A donor in a square quantum well in a strong magnetic field

A unit charge sits at the origin, and the electron is kept to −2 < z < 2 by hard walls, with no image forces. In effective atomic units the nonrelativistic electron has H = ½(p + A)² − 100 − 1/r, with A = 100(−y, x, 0), so B = 200, and the lowest Landau level is at 0. In the 3D continuum, enclose E, the lowest level with L_z = −2.

Bounds, including those on constants and percentages, are rounded outwards (lower ones down, upper ones up), as are the least and greatest depths. Gaps and percentages come from the printed numbers.

Binding is measured from the empty well's lowest level, (1/32)π² ≈ 0.308425.

The Landau level n costs 200n. Let Vₙ(z) be the attraction's element between levels 0 and n. A unit charge at the origin has V₀ = 10·[(3 − 4ζ² + 4ζ⁴)g + 6ζ − 4ζ³]/8, with ζ = 10·|z| and g = √π exp(ζ²) erfc ζ. That peaks at (3/8)√(100π) ≤ 6.65, where (Vₙ/V₀)² = 1/12, 3/128 and 5/512 for n = 1, 2, 3, and falls as 1/|z| − 0.015/|z|³. On n ≥ 1, a computed matrix norm gives 1/r ≤ 0.53n√B, so the attraction and E use at most 0.53/√200 + 0.30843/200 ≤ 0.04 of those levels' cost. Completing the square on them puts E between the lowest levels of the 1D wells V₀ and
  W = V₀ + Y/0.96,  Y = Σ Vₙχₙ over all n ≥ 1.
Freezing z gives χₙ = Vₙ/(200n), and Schur's test allows the smoothed χₙ = (200n + ½p_z²)⁻¹Vₙ, taken on the whole line. The table's Y is summed from unrounded Vₙ.
z | axial attraction | V₀ | V₁ | V₂ | frozen Y | smoothed Y
0 | ∞ | 6.65 | 1.92 | 1.0 | 0.022 | 0.018
0.05 | 20.0 | 6.19 | 1.57 | 0.73 | 0.014 | 0.013
0.1 | 10.0 | 5.34 | 1.04 | 0.39 | 0.0059 | 0.0060
0.2 | 5.00 | 3.86 | 0.425 | 0.097 | 9.3e-4 | 0.0011
0.4 | 2.50 | 2.30 | 0.0985 | 0.0095 | 4.9e-5 | 5.6e-5
1 | 1.00 | 0.985 | 0.00817 | 1.6e-4 | 3.3e-7 | 3.4e-7

The nodes of u″ = −q²u, q² = 2(depth + ε), count the levels below ε. Take ε = −3.07 with the frozen W's greatest depth in each step, and ε = −2.48 with V₀'s least. Start from u′(0) = 0, by symmetry, and carry q and u′/u unrounded.
z | greatest | q | final u′/u | least | q | final u′/u
0 to 0.05 | 6.67 | 2.68 | −0.362 | 6.19 | 2.72 | −0.373
0.05 to 0.09 | 6.22 | 2.51 | −0.624 | 5.51 | 2.46 | −0.626
0.09 to 0.12 | 5.53 | 2.22 | −0.787 | 4.99 | 2.24 | −0.792
0.12 to 0.16 | 5.01 | 1.97 | −0.973 | 4.38 | 1.95 | −0.975
0.16 to 0.21 | 4.4 | 1.63 | −1.16 | 3.73 | 1.58 | −1.16
0.21 to 0.26 | 3.75 | 1.17 | −1.31 | 3.23 | 1.22 | −1.31
0.26 to 0.33 | 3.25 | 0.600 | −1.47 | 2.69 | 0.648 | −1.47
0.33 to 0.41 | 2.7 | 0.860i | −1.59 | 2.24 | 0.693i | −1.62
0.41 to 0.5 | 2.26 | 1.27i | −1.69 | 1.88 | 1.10i | −1.78
0.5 to 0.7 | 1.9 | 1.53i | −1.84 | 1.38 | 1.48i | −2.06
0.7 to 2 | 1.39 | 1.83i | −2.83 | 0.498 | 1.99i | 4.08 (after a node)
With 0 and 1 nodes in z > 0, −3.07 ≤ E ≤ −2.48.

With fine steps, and χ₁ to χ_N smoothed and used in the trial f(z)(|0⟩ + Σχₙ|n⟩):
N | lower | upper | gap/binding | seconds
0 | −2.7988 | −2.7945 | 0.14% | 0.2
1 | −2.79849 | −2.79761 | 0.028% | 0.2
3 | −2.79845 | −2.79801 | 0.014% | 0.2
10 | −2.79845 | −2.79806 | 0.013% | 0.2
40 | −2.79845 | −2.79806 | 0.013% | 0.2
Relative gaps use the electron's binding energy at the best upper bound, 3.106485. The adiabatic approximation, which keeps V₀ alone, has its level between −2.79467 and −2.79452. So the fine steps account for a gap of at most 0.0049%, and that approximation misses between 0.10% and 0.13% of the binding.

The adiabatic state has ⟨V₀⟩ ≈ 3.65 and √⟨z²⟩ ≈ 0.408 (uncertified), and rms distance from the axis √(6/200) ≈ 0.173.

Varying the lower wall's z at fixed width:
lower wall's z | lower | upper
0 | −0.427198 | −0.427118
−0.5 | −1.96047 | −1.96010
−1 | −2.68257 | −2.68217
−1.5 | −2.78653 | −2.78614
−2 | −2.79845 | −2.79806